Seven pairs in 14 levels of a rectangular box, with repulsive pairing

A grain has 14 twofold levels at ε₁, …, ε₁₄ = 0, 1.8, 2.2, 2.6, 4.8, 5.6, 7.4, 8, 8.8, 10.3, 10.4, 11.1, 12, 13. With b_i† creating a pair in level i and n_i = b_i†b_i = 0 or 1, H = Σ 2ε_i n_i − Σ G_ij b_i†b_j, where G_ij = −1 for all i and j. Bound the lowest energy E of 14 electrons that are all paired (3,432 states).

After allowing for any numerical error, bounds are rounded outwards (lower ones down, upper ones up). Gaps come from the printed numbers.

The best single filling of seven levels gives E ≤ 48.8 + 7 = 55.8. Second-order perturbation theory lowers that by 1²/1.2 + 1²/2.8 + 1²/4.8 + 1²/5.8 + … (49 terms) ≈ 5.004, to 50.796, which the bounds below show to be under E. ⟨H⟩ is linear in the positive matrix P_ij = ⟨b_i†b_j⟩ of trace 7, and a single pair's energies are ≥ 0.41, 3.84, 4.73, 6.19, …, so E ≥ 7·0.41 = 2.87. Yang's cap of 7·8/14 = 4 on P's eigenvalues gives E ≥ 4·0.41 + 3·3.84 ≥ 13.16.

Projected BCS gives E ≤ 53.738 and diagonalization gives E ≤ 53.584, a gain of 2.216 on the single filling, and gaps are shares of that. Minimizing ⟨H⟩ under more and more conditions that every state obeys (⪰ 0 marks a Gram matrix) gives lower bounds:
(1) P ⪰ 0, ⟨n_i⟩ ≤ 1 and Σ⟨n_i⟩ = 7 (105 moments, 40 ms): E ≥ 48.799, gap 216%. This optimum has |P(5,7)| = 0.31, above √((1 − ⟨n₅⟩)(1 − ⟨n₇⟩)) = √((1 − 1.00)(1 − 1.00)), which (2) forbids.
(2) Holes, ⟨b_i b_j†⟩ ⪰ 0 (105 moments, 50 ms): E ≥ 53.557, gap 1.2%.
(3) Positive density matrices for all 91 sets of two levels (196 moments, 0.3 s): E ≥ 53.557, no gain to these digits.
(4) ⟨n_i n_j⟩ ⪰ 0 and Σ_j ⟨n_i n_j⟩ = 7⟨n_i⟩ (196 moments, 0.3 s): E ≥ 53.557, no gain to these digits. This optimum violates (5), with the eigenvalue −0.020 at k = 8.
(5) The 28 matrices ⟨m b_i†b_j + (1 − m) b_j b_i†⟩ ⪰ 0, with m = n_k or 1 − n_k and i, j ≠ k (196 moments, 0.4 s): E ≥ 53.559, gap 1.1%.
(6) Both halves of (5) separately, with Σ_(k≠i,j) ⟨n_k b_i†b_j⟩ = 6 P_ij for i ≠ j (1,288 moments, 2 s): E ≥ 53.568, gap 0.72%.
At (5), dropping (2) gives 53.424, (3) gives 53.557 and (4) gives 53.559.

Some of the moments at some of these optima (uncertified), beside the trial states':
optimum | (1) | (2) | (4) | (6) | projected BCS | diagonalization
⟨n₁⟩ | 1.00 | 0.99 | 0.99 | 0.99 | 0.99 | 0.99
⟨n₄⟩ | 1.00 | 0.99 | 0.99 | 0.99 | 0.99 | 0.99
⟨n₅⟩ | 1.00 | 0.98 | 0.98 | 0.98 | 0.98 | 0.98
⟨n₆⟩ | 1.00 | 0.98 | 0.98 | 0.98 | 0.98 | 0.98
⟨n₇⟩ | 1.00 | 0.91 | 0.91 | 0.91 | 0.97 | 0.91
⟨n₈⟩ | 0.00 | 0.08 | 0.08 | 0.08 | 0.03 | 0.08
⟨n₉⟩ | 0.00 | 0.03 | 0.03 | 0.03 | 0.02 | 0.03
⟨n₁₀⟩ | 0.00 | 0.01 | 0.01 | 0.01 | 0.01 | 0.01
⟨n₁₁⟩ | 0.00 | 0.01 | 0.01 | 0.01 | 0.01 | 0.01
⟨n₁₄⟩ | 0.00 | 0.01 | 0.01 | 0.01 | 0.01 | 0.01
P(7,1) | −0.17 | 0.02 | 0.02 | 0.02 | 0.01 | 0.02
P(7,6) | −0.11 | 0.04 | 0.04 | 0.04 | 0.03 | 0.04
P(7,8) | 0.00 | −0.26 | −0.26 | −0.25 | −0.09 | −0.25
P(7,9) | 0.00 | −0.11 | −0.11 | −0.11 | −0.08 | −0.11
P(7,14) | 0.00 | −0.03 | −0.03 | −0.03 | −0.05 | −0.03
P's top eigenvalue | 1.35 | 1.20 | 1.20 | 1.20 | 1.16 | 1.19

In all, E is 53.568 to 53.584, with the lower bound from step (6), whose own certificate isn't printed. Other sectors are bounded by separate runs of step (6) and of the trial states. A single electron added to level 8 blocks it and brings ε = 8, for an energy of 61.951 to 61.965, while 7 pairs have 53.568 to 53.584 and 8 have 70.579 to 70.596. The first minus the mean of the other two, an odd–even difference, is −0.139 to −0.108, so this odd state lies below the paired states' mean.